# A lower bound on the energy of every unrestricted Hartree–Fock determinant with a given spin projection: one C–F π bond and one unpaired electron of CF²⁺ at 0.98 Å

CF²⁺, with its nuclei 0.98 Å apart along z. We keep 3 electrons in 3 localized ROHF/cc-pVDZ orbitals of the doublet, and freeze the other 10. Filled in the mean field: 1 = π(C–F). Half filled: 2 = sp(C). Empty: 3 = π*(C–F).

H = Σ h_pq E_pq + ½ Σ (pq|rs) (E_pq E_rs − δ_qr E_ps), where E_pq = a†_p↑ a_q↑ + a†_p↓ a_q↓. It is defined by these rounded integrals, in units of 10 millihartree, with h_pq = h_qp and (pq|rs) = (qp|rs) = (rs|pq). Any others are zero.
h11 = −298, h22 = −242, h33 = −218, h13 = 7
(11|11) = 83, (11|22) = 43, (11|33) = 57, (22|22) = 77, (22|33) = 59, (33|33) = 60
(12|12) = 1, (13|13) = 13, (23|23) = 9
(11|13) = −15, (22|13) = 10, (33|13) = 3
(12|23) = 3

Proved bounds are rounded outwards, and the gaps between them come from the printed numbers. Means, estimates and other approximate numbers below are rounded one at a time, so a list of them can miss its exact total in the last digit, and one that shows as zero may just be small.

Let E be the lowest energy of any single determinant with two up and one down electron, whose orbitals are real combinations of these and may differ between the spins. A self-consistent field calculation finds only a stationary point. The aim is to prove how far below it the global minimum can be.

## The energy as a quadratic polynomial

A determinant is described by a density matrix γ for each spin, which is symmetric, has γ² = γ, and has the number of electrons as its trace. The mean-field determinant |2↑0⟩ has the energy −670. If δ↑ and δ↓ are the changes in γ from it, and δ is their sum, the energy changes by exactly
Σ_σ tr F_σ δ_σ + ½ Σ (pq|rs) δ_pq δ_rs − ½ Σ_σ Σ (pr|qs) δ_σpq δ_σrs.
Its Fock matrix F_σpq = h_pq + Σ (pq|rs)(γ↑ + γ↓)_rs − Σ (pr|qs) γ_σrs is
for spin up: F11 = −173, F22 = −157, F33 = −67, F13 = −1
for spin down: F11 = −172, F22 = −80, F33 = −58, F13 = 2
The exchange term makes this polynomial non-convex. But we may add Σ_σ tr Λ_σ (γ_σ² − γ_σ) for any symmetric matrices Λ, as that is zero for every determinant. It adds tr Λ δ² to the quadratic part. If that makes it positive definite, completing the square gives a lower bound. We settle for the first such bound that comes within 2 millihartree of our upper bound, if one does.

## The natural multipliers

To cancel the linear terms among the filled orbitals and among the empty ones, take Λ = γ (μ − F) γ + (1 − γ)(F − μ)(1 − γ), where μ is free because the trace of δ_σ is zero. That leaves only the elements of F between filled and empty orbitals, which vanish at a stationary point. Choose μ to make the quadratic part as positive as possible:
for spin up, μ = −82: Λ11 = 91, Λ22 = 75, Λ33 = 15
for spin down, μ = −120: Λ11 = 52, Λ22 = 40, Λ33 = 62

Two kinds of change are most likely to make the quadratic part negative, because they move the two spins oppositely and so cost no Coulomb energy. Let Δ = F_aa − F_ii, averaged over the spins that move. Rotating a filled orbital i towards an empty one a, with δ↑_ia = −δ↓_ia = x, gives 2x² (Δ − (ii|aa) − (ia|ia)). Moving occupation, with δ↑_aa = −δ↑_ii = −δ↓_aa = δ↓_ii = x, gives 2x² (Δ − ½ (ii|ii) − ½ (aa|aa) + (ia|ia)). When only one spin can move, either kind gives x² (Δ − (ii|aa) + (ia|ia)).

| i → a | Δ | bracket for rotating | bracket for moving occupation |
| --- | --- | --- | --- |
| 1 → 2, down only | 92 | 50 | 50 |
| 1 → 3 | 110 | 40 | 51.5 |
| 2 → 3, up only | 90 | 40 | 40 |

An exact Cholesky factorization shows that the quadratic part is positive definite on traceless δ↑ and δ↓. Its lowest eigenvalue, for tr δ↑² + tr δ↓² = 1, is about 8.7. Completing the square on the linear terms that remain puts the polynomial's minimum at most 0.15 below −670, so E ≥ −670.15.

## A lower determinant

Going downhill numerically from 40 random starts, and keeping the lowest result, leads to these orbitals, as unnormalized combinations of orbitals 1 to 3:
for spin up: (1, 0, 0.03) and (0, 1, 0)
for spin down: (1, 0, −0.04)
Its occupations are about (2.00, 1.00, 0.00), and its mean of S² is about 0.75. Evaluating its energy exactly gives E ≤ −670.11, which is about 0.11 below the mean field.

## What correlation adds

Let E′ be the lowest energy of any state of 3 electrons.

H is small enough to diagonalize numerically, so we use the ground state and its energy to choose a short trial state, allowing up to six configurations and 20 determinants in all. For an upper bound, mix these configurations, where |2↑0⟩ means a†_1↑ a†_1↓ a†_2↑ acting on the vacuum, and so on:
φ1 = |2↑0⟩
φ2 = |0↑2⟩
φ3 = |↑↓↑⟩ − |↓↑↑⟩
The determinant |2↑0⟩ has the energy −2·298 − 242 + 83 + 2·43 − 1 = −670. By the Slater–Condon rules, the lower triangle of ⟨φi|H + 670|φj⟩ is
φ1: 0
φ2: 13, 161
φ3: 4, −23, 122
Take ψ′ = 20 φ1 − 2 φ2 − φ3. Then ⟨ψ′|H + 670|ψ′⟩ = −526 and ⟨ψ′|ψ′⟩ = 406, so E′ ≤ −670 − 526/406 ≤ −671.29.

So no such determinant comes within 1.14 of the true energy.

## Result

So −670.15 ≤ E ≤ −670.11 is proved for this Hamiltonian. No such determinant is more than 0.04 below the one that was found.

# The same method for 6 electrons in 5 orbitals of uracil with its C3–H9 bond stretched to 1.25 Å

Uracil (C₄H₄N₂O₂, SMILES O=c1cc[nH]c(=O)[nH]1, with its heavy atoms numbered from the left), with its C3–H9 bond stretched from 1.08 to 1.25 Å. Bond lengths in Å: C2–C3 1.45. We keep 6 electrons in 5 localized RHF/6-31G orbitals, and freeze the other 52. Filled in the mean field: 1 = σ(C2–C3), 2 = σ(C3–H9), 3 = p(O1). Empty: 4 = σ*(C3–H9), 5 = σ*(C2–C3). Only the repulsion integrals that round to at least 10 millihartree in size are kept, and the mean field of the others is included in h.

H = Σ h_pq E_pq + ½ Σ (pq|rs) (E_pq E_rs − δ_qr E_ps), where E_pq = a†_p↑ a_q↑ + a†_p↓ a_q↓. It is defined by these rounded integrals, in units of 5 millihartree, with h_pq = h_qp and (pq|rs) = (qp|rs) = (rs|pq). Any others are zero.
h11 = −594, h22 = −493, h33 = −454, h44 = −354, h55 = −377, h12 = −25, h13 = −12, h14 = −7, h15 = 9, h23 = −2, h24 = −47, h25 = 16, h35 = −8, h45 = 12
(11|11) = 145, (11|22) = 78, (11|33) = 61, (11|44) = 79, (11|55) = 132, (22|22) = 127, (22|33) = 42, (22|44) = 121, (22|55) = 81, (33|33) = 148, (33|44) = 41, (33|55) = 64, (44|44) = 126, (44|55) = 82, (55|55) = 130
(12|12) = 3, (14|14) = 3, (15|15) = 30, (24|24) = 32, (25|25) = 4, (35|35) = 3, (45|45) = 4
(11|13) = −2, (11|14) = −2, (11|15) = 3, (11|24) = 21, (11|25) = −7, (11|35) = 8, (22|12) = 4, (22|13) = −2, (22|14) = 5, (22|15) = −17, (22|24) = 2, (22|35) = 5, (33|12) = 2, (33|13) = 4, (33|15) = 10, (33|24) = 3, (33|25) = −3, (33|35) = −13, (33|45) = −2, (44|12) = 3, (44|13) = −2, (44|14) = 4, (44|15) = −18, (44|24) = −2, (44|35) = 5, (55|13) = −2, (55|14) = −2, (55|24) = 22, (55|25) = −5, (55|35) = 7
(12|14) = 3, (12|15) = −3, (12|24) = 2, (12|25) = −3, (12|45) = −3, (13|15) = 3, (14|25) = −2, (14|45) = −3, (15|24) = −8, (15|25) = −2, (15|45) = −2, (24|35) = 2, (24|45) = 2, (25|45) = 3

Let E be the lowest energy of any single determinant with three up and three down electrons, whose orbitals are real combinations of these and may differ between the spins.

## The energy as a quadratic polynomial

The mean-field determinant |22200⟩ has the energy −1944.
Its Fock matrix F_σpq = h_pq + Σ (pq|rs)(γ↑ + γ↓)_rs − Σ (pr|qs) γ_σrs is
for both spins: F11 = −174, F22 = −129, F33 = −100, F44 = 93, F55 = 140, F12 = −17, F13 = −14, F14 = −1, F15 = 1, F23 = −2, F25 = −1, F35 = 2, F45 = 8

## The natural multipliers

Choose μ to make the quadratic part as positive as possible:
for both spins, μ = 7: Λ11 = 181, Λ22 = 136, Λ33 = 107, Λ44 = 86, Λ55 = 133, Λ12 = 17, Λ13 = 14, Λ23 = 2, Λ45 = 8

| i → a | Δ | bracket for rotating | bracket for moving occupation |
| --- | --- | --- | --- |
| 1 → 4 | 267 | 185 | 134.5 |
| 1 → 5 | 314 | 152 | 206.5 |
| 2 → 4 | 222 | 69 | 127.5 |
| 2 → 5 | 269 | 184 | 144.5 |
| 3 → 4 | 193 | 152 | 56 |
| 3 → 5 | 240 | 173 | 104 |

An exact Cholesky factorization shows that the quadratic part is positive definite on traceless δ↑ and δ↓. Its lowest eigenvalue, for tr δ↑² + tr δ↓² = 1, is about 25. Completing the square on the linear terms that remain puts the polynomial's minimum at most 0.08 below −1944, so E ≥ −1944.08.

Going downhill numerically from 40 random starts gets only about 0.070 below the mean field, so we keep the mean-field determinant.

## What correlation adds

Let E′ be the lowest energy of any state of 6 electrons.

H is small enough to diagonalize numerically, so we use the ground state and its energy to choose a short trial state, allowing up to six configurations and 20 determinants in all. For an upper bound, mix these configurations, where |↑↓2↑↓⟩ means a†_1↑ a†_2↓ a†_3↑ a†_3↓ a†_4↑ a†_5↓ acting on the vacuum, and so on:
φ1 = |22200⟩
φ2 = |20220⟩
φ3 = |02202⟩
φ4 = |↑↑2↓↓⟩ − 2|↑↓2↑↓⟩ + |↑↓2↓↑⟩ + |↓↑2↑↓⟩ − 2|↓↑2↓↑⟩ + |↓↓2↑↑⟩
The determinant |22200⟩ has the energy −2·594 − 2·493 − 2·454 + 145 + 127 + 148 + 4·78 + 4·61 + 4·42 − 2·3 = −1944. By the Slater–Condon rules, the lower triangle of ⟨φi|H + 1944|φj⟩ is
φ1: 0
φ2: 32, 277
φ3: 30, 0, 435
φ4: −48, −30, −30, 4554
Take ψ′ = 100 φ1 − 11 φ2 − 7 φ3 + φ4. Then ⟨ψ′|H + 1944|ψ′⟩ = −61534 and ⟨ψ′|ψ′⟩ = 10182, so E′ ≤ −1944 − 61534/10182 ≤ −1950.04.

So no such determinant comes within 5.96 of the true energy.

## Result

So −1944.08 ≤ E ≤ −1944.00 is proved for this Hamiltonian. No such determinant is more than 0.08 below the mean-field one.

# The same method for 4 electrons in 4 orbitals of FeH₂O₂²⁻ with its Fe–H3 bond stretched to 3.55 Å

FeH₂O₂²⁻, tetrahedral at the metal, with its Fe–H3 bond stretched from 1.60 to 3.55 Å. Bond lengths in Å: Fe–H2 1.60. We keep 4 electrons in 4 localized RHF/def2-SVP orbitals, and freeze the other 42. Filled in the mean field: 1 = σ(Fe–H2), 2 = s(H3). Empty: 3 = sd(Fe), 4 = σ*(Fe–H2).

H = Σ h_pq E_pq + ½ Σ (pq|rs) (E_pq E_rs − δ_qr E_ps), where E_pq = a†_p↑ a_q↑ + a†_p↓ a_q↓. It is defined by these rounded integrals, in millihartree, with h_pq = h_qp and (pq|rs) = (qp|rs) = (rs|pq). Any others are zero.
h11 = −928, h22 = −654, h33 = −530, h44 = −447, h12 = 3, h13 = 21, h14 = 57, h23 = 9, h24 = 17, h34 = 25
(11|11) = 537, (11|22) = 132, (11|33) = 345, (11|44) = 393, (22|22) = 464, (22|33) = 172, (22|44) = 156, (33|33) = 640, (33|44) = 494, (44|44) = 472
(13|13) = 13, (14|14) = 93, (23|23) = 13, (24|24) = 6, (34|34) = 40
(11|12) = −8, (11|13) = −20, (11|14) = −79, (11|23) = 20, (11|24) = 11, (11|34) = −36, (22|12) = −1, (22|14) = 11, (22|23) = −47, (22|24) = −35, (22|34) = 12, (33|12) = −1, (33|13) = −56, (33|14) = 104, (33|23) = 37, (33|24) = 7, (33|34) = −95, (44|12) = −4, (44|13) = −43, (44|14) = 42, (44|23) = 28, (44|24) = 9, (44|34) = −72
(12|13) = 1, (12|14) = 3, (12|23) = 1, (12|34) = 1, (13|14) = −15, (13|23) = −4, (13|34) = 21, (14|23) = 7, (14|24) = −2, (14|34) = −26, (23|24) = 8, (23|34) = −7

Let E be the lowest energy of any single determinant with two up and two down electrons, whose orbitals are real combinations of these and may differ between the spins.

## The energy as a quadratic polynomial

The mean-field determinant |2200⟩ has the energy −1635.
Its Fock matrix F_σpq = h_pq + Σ (pq|rs)(γ↑ + γ↓)_rs − Σ (pr|qs) γ_σrs is
for both spins: F11 = −127, F22 = 74, F33 = 478, F44 = 552, F12 = −6, F23 = 1, F24 = 1, F34 = −16

## The natural multipliers

Choose μ to make the quadratic part as positive as possible:
for both spins, μ = 214: Λ11 = 341, Λ22 = 140, Λ33 = 264, Λ44 = 338, Λ12 = 6, Λ34 = −16

| i → a | Δ | bracket for rotating | bracket for moving occupation |
| --- | --- | --- | --- |
| 1 → 3 | 605 | 247 | 29.5 |
| 1 → 4 | 679 | 193 | 267.5 |
| 2 → 3 | 404 | 219 | −135 |
| 2 → 4 | 478 | 316 | 16 |

Here the quadratic part isn't positive. Its lowest eigenvalue, for tr δ↑² + tr δ↓² = 1, is about −110. For example, with the nonzero elements
δ↑22 = 1, δ↑33 = −1, δ↑34 = 1, δ↓22 = −1, δ↓33 = 1, δ↓34 = −1
it is −482. Either there is a lower determinant, or these multipliers are too weak to show that there isn't.

Going downhill numerically from 40 random starts finds nothing that is even a millihartree lower.

## Using the limits on the occupations

So far nothing says directly that each occupation lies between 0 and 1. The term (pp|pp) δ↑_pp δ↓_pp can then be negative even for a filled or an empty orbital, by taking one spin's occupation outside that range. But γ↑_pp γ↓_pp and (1 − γ↑_pp)(1 − γ↓_pp) are nonnegative, so we may subtract multiples of them, which cancels part of that term. Tuning for the most positive quadratic part, with a penalty on large multiples, and then rounding, subtract
220(1 − γ↑11)(1 − γ↓11) + 502(1 − γ↑22)(1 − γ↓22) + 409 γ↑33 γ↓33 + 105 γ↑44 γ↓44

Use the same rule for Λ. Choose μ to make the quadratic part as positive as possible, and round:
for both spins, μ = 92: Λ11 = 219, Λ22 = 18, Λ33 = 386, Λ44 = 460, Λ12 = 6, Λ34 = −16

An exact Cholesky factorization shows that the quadratic part is positive definite on traceless δ↑ and δ↓. Its lowest eigenvalue, for tr δ↑² + tr δ↓² = 1, is about 16. Completing the square on the linear terms that remain puts the polynomial's minimum at most 0.1 below −1635, so E ≥ −1635.1.

## What correlation adds

Let E′ be the lowest energy of any state of 4 electrons.

H is small enough to diagonalize numerically, so we use the ground state and its energy to choose a short trial state, allowing up to six configurations and 20 determinants in all. For an upper bound, mix these configurations, where |↑20↓⟩ means a†_1↑ a†_2↑ a†_2↓ a†_4↓ acting on the vacuum, and so on:
φ1 = |2200⟩
φ2 = |0202⟩
φ3 = |↑20↓⟩ − |↓20↑⟩
φ4 = |02↑↓⟩ − |02↓↑⟩
The determinant |2200⟩ has the energy −2·928 − 2·654 + 537 + 464 + 4·132 = −1635. By the Slater–Condon rules, the lower triangle of ⟨φi|H + 1635|φj⟩ is
φ1: 0
φ2: 93, 981
φ3: 0, 242, 944
φ4: −30, −62, −98, 1970
Take ψ′ = 50 φ1 − 5 φ2 + φ3 + φ4. Then ⟨ψ′|H + 1635|ψ′⟩ = −24057 and ⟨ψ′|ψ′⟩ = 2529, so E′ ≤ −1635 − 24057/2529 ≤ −1644.5.

So no such determinant comes within 9.4 of the true energy.

## Result

So −1635.1 ≤ E ≤ −1635.0 is proved for this Hamiltonian. No such determinant is more than 0.1 below the mean-field one.

# The same method for 4 electrons in 5 orbitals of CuB at 1.61 Å

CuB, with its nuclei 1.61 Å apart along z. We keep 4 electrons in 5 localized RHF/def2-TZVP orbitals, and freeze the other 30. Filled in the mean field: 1 = s(B), 2 = σ(Cu–B). Empty: 3 = σ*(Cu–B), 4 = px(B), 5 = py(B).

H = Σ h_pq E_pq + ½ Σ (pq|rs) (E_pq E_rs − δ_qr E_ps), where E_pq = a†_p↑ a_q↑ + a†_p↓ a_q↓. It is defined by these rounded integrals, in units of 5 millihartree, with h_pq = h_qp and (pq|rs) = (qp|rs) = (rs|pq). Any others are zero.
h11 = −296, h22 = −305, h33 = −202, h44 = −276, h55 = −276, h12 = −43, h13 = −2, h23 = 53
(11|11) = 94, (11|22) = 63, (11|33) = 58, (11|44) = 85, (11|55) = 85, (22|22) = 85, (22|33) = 69, (22|44) = 74, (22|55) = 74, (33|33) = 63, (33|44) = 63, (33|55) = 63, (44|44) = 93, (44|55) = 84, (55|55) = 93
(12|12) = 4, (13|13) = 7, (14|14) = 15, (15|15) = 15, (23|23) = 17, (24|24) = 5, (25|25) = 5, (34|34) = 3, (35|35) = 3, (45|45) = 5
(11|12) = 2, (11|13) = 10, (11|23) = −20, (22|12) = 9, (22|13) = −6, (22|23) = −16, (33|12) = 4, (33|13) = −4, (33|23) = −8, (44|12) = 7, (44|13) = 2, (44|23) = −21, (55|12) = 7, (55|13) = 2, (55|23) = −21
(12|13) = −3, (12|23) = −5, (13|23) = −2, (14|24) = 5, (14|34) = −2, (15|25) = 5, (15|35) = −2, (24|34) = −3, (25|35) = −3

Let E be the lowest energy of any single determinant with two up and two down electrons, whose orbitals are real combinations of these and may differ between the spins.

## The energy as a quadratic polynomial

The mean-field determinant |22000⟩ has the energy −779.
Its Fock matrix F_σpq = h_pq + Σ (pq|rs)(γ↑ + γ↓)_rs − Σ (pr|qs) γ_σrs is
for both spins: F11 = −80, F22 = −98, F33 = 28, F44 = 22, F55 = 22, F12 = −32, F13 = 1

## The natural multipliers

Choose μ to make the quadratic part as positive as possible:
for both spins, μ = −20: Λ11 = 60, Λ22 = 78, Λ33 = 48, Λ44 = 42, Λ55 = 42, Λ12 = 32

| i → a | Δ | bracket for rotating | bracket for moving occupation |
| --- | --- | --- | --- |
| 1 → 3 | 108 | 43 | 36.5 |
| 1 → 4 | 102 | 2 | 23.5 |
| 1 → 5 | 102 | 2 | 23.5 |
| 2 → 3 | 126 | 40 | 69 |
| 2 → 4 | 120 | 41 | 36 |
| 2 → 5 | 120 | 41 | 36 |

Here the quadratic part isn't positive. Its lowest eigenvalue, for tr δ↑² + tr δ↓² = 1, is about −4.9. For example, with the nonzero elements
δ↑11 = 1, δ↑22 = 1, δ↑55 = −2, δ↑12 = −1, δ↑13 = 1, δ↓11 = −1, δ↓22 = −1, δ↓55 = 2, δ↓12 = 1, δ↓13 = −1
it is −19. Either there is a lower determinant, or these multipliers are too weak to show that there isn't.

## A lower determinant

Going downhill numerically from 40 random starts, and keeping the lowest result, leads to these orbitals, as unnormalized combinations of orbitals 1 to 5:
for spin up: (1, 0, −0.01, 0.32, 0) and (0, 1, 0.01, −0.15, 0)
for spin down: (1, 0, −0.01, −0.32, 0) and (0, 1, 0.01, 0.15, 0)
Its occupations are about (1.82, 1.96, 0.00, 0.22, 0.00), and its mean of S² is about 0.39. Evaluating its energy exactly gives E ≤ −779.71, which is about 0.71 below the mean field.

Its Fock matrix, which the working uses unrounded, has these elements, apart from any that round to zero:
for spin up: F11 = −74.5, F22 = −94.3, F33 = 30.1, F44 = 15.3, F55 = 23.1, F12 = −33.7, F13 = 1.6, F14 = −26.8, F23 = −1.1, F24 = 7, F34 = −2.9
for spin down: F11 = −74.5, F22 = −94.3, F33 = 30.1, F44 = 15.3, F55 = 23.1, F12 = −33.7, F13 = 1.6, F14 = 26.8, F23 = −1.1, F24 = −7, F34 = 2.9

With the same rule for Λ about this determinant, the best choice is μ = −22 for spin up and μ = −22 for spin down.

The quadratic part's lowest eigenvalue is then about −2.2, which isn't enough.

## Using the limits on the occupations

Tuning for the most positive quadratic part, with a penalty on large multiples, finds no product of occupations worth subtracting here.

## Tuning all the multipliers

Large enough multipliers always make the quadratic part positive, but they leave a linear term, and completing the square then costs something. Tuning all the multipliers numerically for the best bound, with a safety margin so that the quadratic part stays positive when they are rounded, gives
for spin up: Λ11 = 64.6, Λ22 = 73.8, Λ33 = 51, Λ44 = 45, Λ55 = 44.8, Λ12 = 30.3, Λ13 = 10.9, Λ14 = 2.2, Λ23 = −0.6, Λ24 = −0.8
for spin down: Λ11 = 64.6, Λ22 = 73.8, Λ33 = 51, Λ44 = 45, Λ55 = 44.8, Λ12 = 30.3, Λ13 = 10.9, Λ14 = −2.2, Λ23 = −0.6, Λ24 = 0.8
with no products of occupations subtracted.

An exact Cholesky factorization shows that the quadratic part is positive definite on traceless δ↑ and δ↓. Its lowest eigenvalue, for tr δ↑² + tr δ↓² = 1, is about 0.25. Completing the square on the linear terms that remain puts the polynomial's minimum at most 0.5 below −779.71, so E ≥ −780.21.

## What correlation adds

Let E′ be the lowest energy of any state of 4 electrons.

H is small enough to diagonalize numerically, so we use the ground state and its energy to choose a short trial state, allowing up to six configurations and 20 determinants in all. For an upper bound, mix these configurations, where |↑↓200⟩ means a†_1↑ a†_2↓ a†_3↑ a†_3↓ acting on the vacuum, and so on:
φ1 = |22000⟩
φ2 = |02020⟩ + |02002⟩
φ3 = |20200⟩
φ4 = |↑↓200⟩ − |↓↑200⟩
φ5 = |02200⟩
φ6 = |00220⟩ + |00202⟩
The determinant |22000⟩ has the energy −2·296 − 2·305 + 94 + 85 + 4·63 − 2·4 = −779. By the Slater–Condon rules, the lower triangle of ⟨φi|H + 779|φj⟩ is
φ1: 0
φ2: 30, 172
φ3: 17, 0, 158
φ4: 4, 0, −62, 268
φ5: 7, 6, 4, −48, 155
φ6: 0, 34, 30, 20, 10, 460
Take ψ′ = 50 φ1 − 8 φ2 − 6 φ3 − 3 φ4 − 3 φ5 + φ6. Then ⟨ψ′|H + 779|ψ′⟩ = −20285 and ⟨ψ′|ψ′⟩ = 2693, so E′ ≤ −779 − 20285/2693 ≤ −786.53.

So no such determinant comes within 6.32 of the true energy.

## Result

So −780.21 ≤ E ≤ −779.71 is proved for this Hamiltonian. No such determinant is more than 0.50 below the one that was found.

# The same method for 4 electrons in 5 orbitals of CuB at 2.10 Å

CuB, with its nuclei 2.10 Å apart along z. We keep 4 electrons in 5 localized RHF/def2-TZVP orbitals, and freeze the other 30. Filled in the mean field: 1 = s(B), 2 = σ(Cu–B). Empty: 3 = σ*(Cu–B), 4 = px(B), 5 = py(B).

H = Σ h_pq E_pq + ½ Σ (pq|rs) (E_pq E_rs − δ_qr E_ps), where E_pq = a†_p↑ a_q↑ + a†_p↓ a_q↓. It is defined by these rounded integrals, in units of 5 millihartree, with h_pq = h_qp and (pq|rs) = (qp|rs) = (rs|pq). Any others are zero.
h11 = −299, h22 = −272, h33 = −192, h44 = −271, h55 = −271, h12 = −34, h23 = 53
(11|11) = 95, (11|22) = 63, (11|33) = 56, (11|44) = 88, (11|55) = 88, (22|22) = 80, (22|33) = 63, (22|44) = 70, (22|55) = 70, (33|33) = 60, (33|44) = 59, (33|55) = 59, (44|44) = 95, (44|55) = 86, (55|55) = 95
(12|12) = 5, (13|13) = 6, (14|14) = 17, (15|15) = 17, (23|23) = 16, (24|24) = 5, (25|25) = 5, (34|34) = 3, (35|35) = 3, (45|45) = 5
(11|12) = −1, (11|13) = 8, (11|23) = −22, (22|12) = 9, (22|13) = −6, (22|23) = −14, (33|12) = 4, (33|13) = −4, (33|23) = −7, (44|12) = 6, (44|13) = 1, (44|23) = −22, (55|12) = 6, (55|13) = 1, (55|23) = −22
(12|13) = −5, (12|23) = −3, (13|23) = −1, (14|24) = 5, (14|34) = −2, (15|25) = 5, (15|35) = −2, (24|34) = −3, (25|35) = −3

Let E be the lowest energy of any single determinant with two up and two down electrons, whose orbitals are real combinations of these and may differ between the spins.

## The energy as a quadratic polynomial

The mean-field determinant |22000⟩ has the energy −725.
Its Fock matrix F_σpq = h_pq + Σ (pq|rs)(γ↑ + γ↓)_rs − Σ (pr|qs) γ_σrs is
for both spins: F11 = −83, F22 = −71, F33 = 24, F44 = 23, F55 = 23, F12 = −26, F13 = −1

## The natural multipliers

Choose μ to make the quadratic part as positive as possible:
for both spins, μ = −15: Λ11 = 68, Λ22 = 56, Λ33 = 39, Λ44 = 38, Λ55 = 38, Λ12 = 26

| i → a | Δ | bracket for rotating | bracket for moving occupation |
| --- | --- | --- | --- |
| 1 → 3 | 107 | 45 | 35.5 |
| 1 → 4 | 106 | 1 | 28 |
| 1 → 5 | 106 | 1 | 28 |
| 2 → 3 | 95 | 16 | 41 |
| 2 → 4 | 94 | 19 | 11.5 |
| 2 → 5 | 94 | 19 | 11.5 |

Here the quadratic part isn't positive. Its lowest eigenvalue, for tr δ↑² + tr δ↓² = 1, is about −7.5. For example, with the nonzero elements
δ↑11 = 1, δ↑22 = 1, δ↑33 = 1, δ↑44 = 1, δ↑55 = −4, δ↑12 = −1, δ↓11 = −1, δ↓22 = −1, δ↓33 = −1, δ↓44 = −1, δ↓55 = 4, δ↓12 = 1
it is −224. Either there is a lower determinant, or these multipliers are too weak to show that there isn't.

## A lower determinant

Going downhill numerically from 40 random starts, and keeping the lowest result, leads to these orbitals, as unnormalized combinations of orbitals 1 to 5:
for spin up: (1, 0, 0.03, 0.33, 0) and (0, 1, 0, −0.21, 0)
for spin down: (1, 0, 0.03, −0.33, 0) and (0, 1, 0, 0.21, 0)
Its occupations are about (1.81, 1.92, 0.00, 0.27, 0.00), and its mean of S² is about 0.46. Evaluating its energy exactly gives E ≤ −726.04, which is about 1.04 below the mean field.

Its Fock matrix, which the working uses unrounded, has these elements, apart from any that round to zero:
for spin up: F11 = −75.3, F22 = −67, F33 = 25.8, F44 = 16.3, F55 = 25.9, F12 = −28, F13 = −1.5, F14 = −28, F23 = −1.6, F24 = 10.7, F34 = −4.8
for spin down: F11 = −75.3, F22 = −67, F33 = 25.8, F44 = 16.3, F55 = 25.9, F12 = −28, F13 = −1.5, F14 = 28, F23 = −1.6, F24 = −10.7, F34 = 4.8

With the same rule for Λ about this determinant, the best choice is μ = −18 for spin up and μ = −18 for spin down.

The quadratic part's lowest eigenvalue is then about −3.9, which isn't enough.

## Using the limits on the occupations

Tuning for the most positive quadratic part, with a penalty on large multiples, and then rounding, subtract
3(1 − γ↑22)(1 − γ↓22) + γ↑55 γ↓55

With the same rule for Λ about this determinant, the best choice is μ = −19 for spin up and μ = −19 for spin down.

The quadratic part's lowest eigenvalue is then about −3.6, which isn't enough.

## Tuning all the multipliers

Tuning all the multipliers numerically for the best bound, with a safety margin so that the quadratic part stays positive when they are rounded, gives
for spin up: Λ11 = 67.3, Λ22 = 50.5, Λ33 = 44.6, Λ44 = 45.9, Λ55 = 45.8, Λ12 = 23.1, Λ13 = 10, Λ14 = 1, Λ23 = −4.2, Λ24 = −1.3, Λ34 = 0.2
for spin down: Λ11 = 67.3, Λ22 = 50.5, Λ33 = 44.6, Λ44 = 45.9, Λ55 = 45.8, Λ12 = 23.1, Λ13 = 10, Λ14 = −1, Λ23 = −4.2, Λ24 = 1.3, Λ34 = −0.2
and, in place of any earlier ones, the nonnegative products to subtract are 6.4(1 − γ↑22)(1 − γ↓22) + 37.9 γ↑33 γ↓33 + 0.8 γ↑44 γ↓44 + 0.7 γ↑55 γ↓55.

An exact Cholesky factorization shows that the quadratic part is positive definite on traceless δ↑ and δ↓. Its lowest eigenvalue, for tr δ↑² + tr δ↓² = 1, is about 0.28. Completing the square on the linear terms that remain puts the polynomial's minimum at most 0.74 below −726.04, so E ≥ −726.78.

## What correlation adds

Let E′ be the lowest energy of any state of 4 electrons.

H is small enough to diagonalize numerically, so we use the ground state and its energy to choose a short trial state, allowing up to six configurations and 20 determinants in all. For an upper bound, mix these configurations, where |↑↓200⟩ means a†_1↑ a†_2↓ a†_3↑ a†_3↓ acting on the vacuum, and so on:
φ1 = |22000⟩
φ2 = |02020⟩ + |02002⟩
φ3 = |20200⟩
φ4 = |↑↓200⟩ − |↓↑200⟩
φ5 = |00220⟩ + |00202⟩
The determinant |22000⟩ has the energy −2·299 − 2·272 + 95 + 80 + 4·63 − 2·5 = −725. By the Slater–Condon rules, the lower triangle of ⟨φi|H + 725|φj⟩ is
φ1: 0
φ2: 34, 178
φ3: 16, 0, 110
φ4: 2, 0, −52, 228
φ5: 0, 32, 34, 20, 378
Take ψ′ = 50 φ1 − 9 φ2 − 8 φ3 − 2 φ4 + 2 φ5. Then ⟨ψ′|H + 725|ψ′⟩ = −23982 and ⟨ψ′|ψ′⟩ = 2742, so E′ ≤ −725 − 23982/2742 ≤ −733.74.

So no such determinant comes within 6.96 of the true energy.

## Result

So −726.78 ≤ E ≤ −726.04 is proved for this Hamiltonian. No such determinant is more than 0.74 below the one that was found.

# The same method for 4 electrons in 5 orbitals of CuB at 3.50 Å

CuB, with its nuclei 3.50 Å apart along z. We keep 4 electrons in 5 localized RHF/def2-TZVP orbitals, and freeze the other 30. Filled in the mean field: 1 = s(B), 2 = σ(Cu–B). Empty: 3 = σ*(Cu–B), 4 = px(B), 5 = py(B).

H = Σ h_pq E_pq + ½ Σ (pq|rs) (E_pq E_rs − δ_qr E_ps), where E_pq = a†_p↑ a_q↑ + a†_p↓ a_q↓. It is defined by these rounded integrals, in units of 5 millihartree, with h_pq = h_qp and (pq|rs) = (qp|rs) = (rs|pq). Any others are zero.
h11 = −298, h22 = −200, h33 = −189, h44 = −253, h55 = −253, h12 = −13, h13 = 4, h23 = 55
(11|11) = 94, (11|22) = 56, (11|33) = 59, (11|44) = 91, (11|55) = 91, (22|22) = 53, (22|33) = 52, (22|44) = 55, (22|55) = 55, (33|33) = 55, (33|44) = 58, (33|55) = 58, (44|44) = 96, (44|55) = 86, (55|55) = 96
(12|12) = 8, (13|13) = 9, (14|14) = 19, (15|15) = 19, (23|23) = 19, (24|24) = 2, (25|25) = 2, (34|34) = 3, (35|35) = 3, (45|45) = 5
(11|12) = −2, (11|13) = 3, (11|23) = −28, (22|12) = 5, (22|13) = −4, (22|23) = −8, (33|12) = 3, (33|13) = −3, (33|23) = −8, (44|12) = 1, (44|23) = −26, (55|12) = 1, (55|23) = −26
(12|13) = −8, (12|23) = −1, (14|24) = 1, (14|34) = −1, (15|25) = 1, (15|35) = −1, (24|34) = −2, (25|35) = −2

Let E be the lowest energy of any single determinant with two up and two down electrons, whose orbitals are real combinations of these and may differ between the spins.

## The energy as a quadratic polynomial

The mean-field determinant |22000⟩ has the energy −641.
Its Fock matrix F_σpq = h_pq + Σ (pq|rs)(γ↑ + γ↓)_rs − Σ (pr|qs) γ_σrs is
for both spins: F11 = −100, F22 = −43, F33 = 5, F44 = 18, F55 = 18, F12 = −10, F23 = −1

## The natural multipliers

Choose μ to make the quadratic part as positive as possible:
for both spins, μ = −27: Λ11 = 73, Λ22 = 16, Λ33 = 32, Λ44 = 45, Λ55 = 45, Λ12 = 10

| i → a | Δ | bracket for rotating | bracket for moving occupation |
| --- | --- | --- | --- |
| 1 → 3 | 105 | 37 | 39.5 |
| 1 → 4 | 118 | 8 | 42 |
| 1 → 5 | 118 | 8 | 42 |
| 2 → 3 | 48 | −23 | 13 |
| 2 → 4 | 61 | 4 | −11.5 |
| 2 → 5 | 61 | 4 | −11.5 |

Here the quadratic part isn't positive. Its lowest eigenvalue, for tr δ↑² + tr δ↓² = 1, is about −15. For example, with the nonzero elements
δ↑22 = −1, δ↑55 = 1, δ↑23 = 1, δ↓22 = 1, δ↓55 = −1, δ↓23 = −1
it is −93. Either there is a lower determinant, or these multipliers are too weak to show that there isn't.

## A lower determinant

Going downhill numerically from 40 random starts, and keeping the lowest result, leads to these orbitals, as unnormalized combinations of orbitals 1 to 5:
for spin up: (1, 0, 0.07, 0.11, −0.08) and (0, 1, −0.64, −0.36, 0.28)
for spin down: (1, 0, −0.09, −0.05, 0.04) and (0, 1, 0.66, 0.02, −0.01)
Its occupations are about (1.97, 1.32, 0.56, 0.09, 0.05), and its mean of S² is about 0.88. Evaluating its energy exactly gives E ≤ −648.24, which is about 7.24 below the mean field.

Its Fock matrix, which the working uses unrounded, has these elements, apart from any that round to zero:
for spin up: F11 = −105, F22 = −34.9, F33 = −6, F44 = 11, F55 = 13.9, F12 = −12.8, F13 = 0.9, F14 = −8.1, F15 = 6, F23 = 26.5, F24 = 14.9, F25 = −11.6, F34 = −13.1, F35 = 10.2, F45 = 5.4
for spin down: F11 = −90.1, F22 = −26, F33 = 3.1, F44 = 22.3, F55 = 22, F12 = −10.5, F13 = 3.6, F14 = 6, F15 = −4.6, F23 = −33, F24 = −1.6, F25 = 1.1, F34 = 1.2, F35 = −1, F45 = −0.5

With the same rule for Λ about this determinant, the best choice is μ = −23 for spin up and μ = −25 for spin down.

The quadratic part's lowest eigenvalue is then about −3.5, which isn't enough.

## Using the limits on the occupations

Tuning for the most positive quadratic part, with a penalty on large multiples, and then rounding, subtract
8(1 − γ↑22)(1 − γ↓22) + γ↑44 γ↓44

With the same rule for Λ about this determinant, the best choice is μ = −23 for spin up and μ = −26 for spin down.

The quadratic part's lowest eigenvalue is then about −3.4, which isn't enough.

## Tuning all the multipliers

Tuning all the multipliers numerically for the best bound, with a safety margin so that the quadratic part stays positive when they are rounded, gives
for spin up: Λ11 = 72.7, Λ22 = 31.7, Λ33 = 43.3, Λ44 = 46.1, Λ55 = 46.1, Λ12 = 7.8, Λ13 = 2.9, Λ14 = 0.1, Λ15 = −0.2, Λ23 = −5.8, Λ24 = −0.1, Λ25 = 0.1, Λ34 = 0.1
for spin down: Λ11 = 74.5, Λ22 = 30.4, Λ33 = 42.7, Λ44 = 45.5, Λ55 = 45.5, Λ12 = 7.7, Λ13 = 3, Λ14 = −0.1, Λ15 = 0.2, Λ23 = −5.4, Λ24 = 0.1, Λ25 = −0.1, Λ34 = −0.1
and, in place of any earlier ones, the nonnegative products to subtract are 79.3(1 − γ↑11)(1 − γ↓11) + 7.3 γ↑44 γ↓44 + 6.8 γ↑55 γ↓55.

An exact Cholesky factorization shows that the quadratic part is positive definite on traceless δ↑ and δ↓. Its lowest eigenvalue, for tr δ↑² + tr δ↓² = 1, is about 0.28. Completing the square on the linear terms that remain puts the polynomial's minimum at most 3.9 below −648.24, so E ≥ −652.14.

That leaves room for a lower determinant, so we try 260 more random starts, but they do no better than the first 40.

## What correlation adds

Let E′ be the lowest energy of any state of 4 electrons.

H is small enough to diagonalize numerically, so we use the ground state and its energy to choose a short trial state, allowing up to six configurations and 20 determinants in all. For an upper bound, mix these configurations, where |↑↓200⟩ means a†_1↑ a†_2↓ a†_3↑ a†_3↓ acting on the vacuum, and so on:
φ1 = |22000⟩
φ2 = |20200⟩
φ3 = |02020⟩ + |02002⟩
φ4 = |00220⟩ + |00202⟩
φ5 = |↑↓200⟩ − |↓↑200⟩
The determinant |22000⟩ has the energy −2·298 − 2·200 + 94 + 53 + 4·56 − 2·8 = −641. By the Slater–Condon rules, the lower triangle of ⟨φi|H + 641|φj⟩ is
φ1: 0
φ2: 19, 34
φ3: 38, 0, 210
φ4: 0, 38, 38, 278
φ5: 0, −18, 0, 4, 156
Take ψ′ = 50 φ1 − 23 φ2 − 9 φ3 + 4 φ4 − 2 φ5. Then ⟨ψ′|H + 641|ψ′⟩ = −49280 and ⟨ψ′|ψ′⟩ = 3231, so E′ ≤ −641 − 49280/3231 ≤ −656.25.

So no such determinant comes within 4.11 of the true energy.

## Result

So −652.14 ≤ E ≤ −648.24 is proved for this Hamiltonian. No such determinant is more than 3.90 below the one that was found.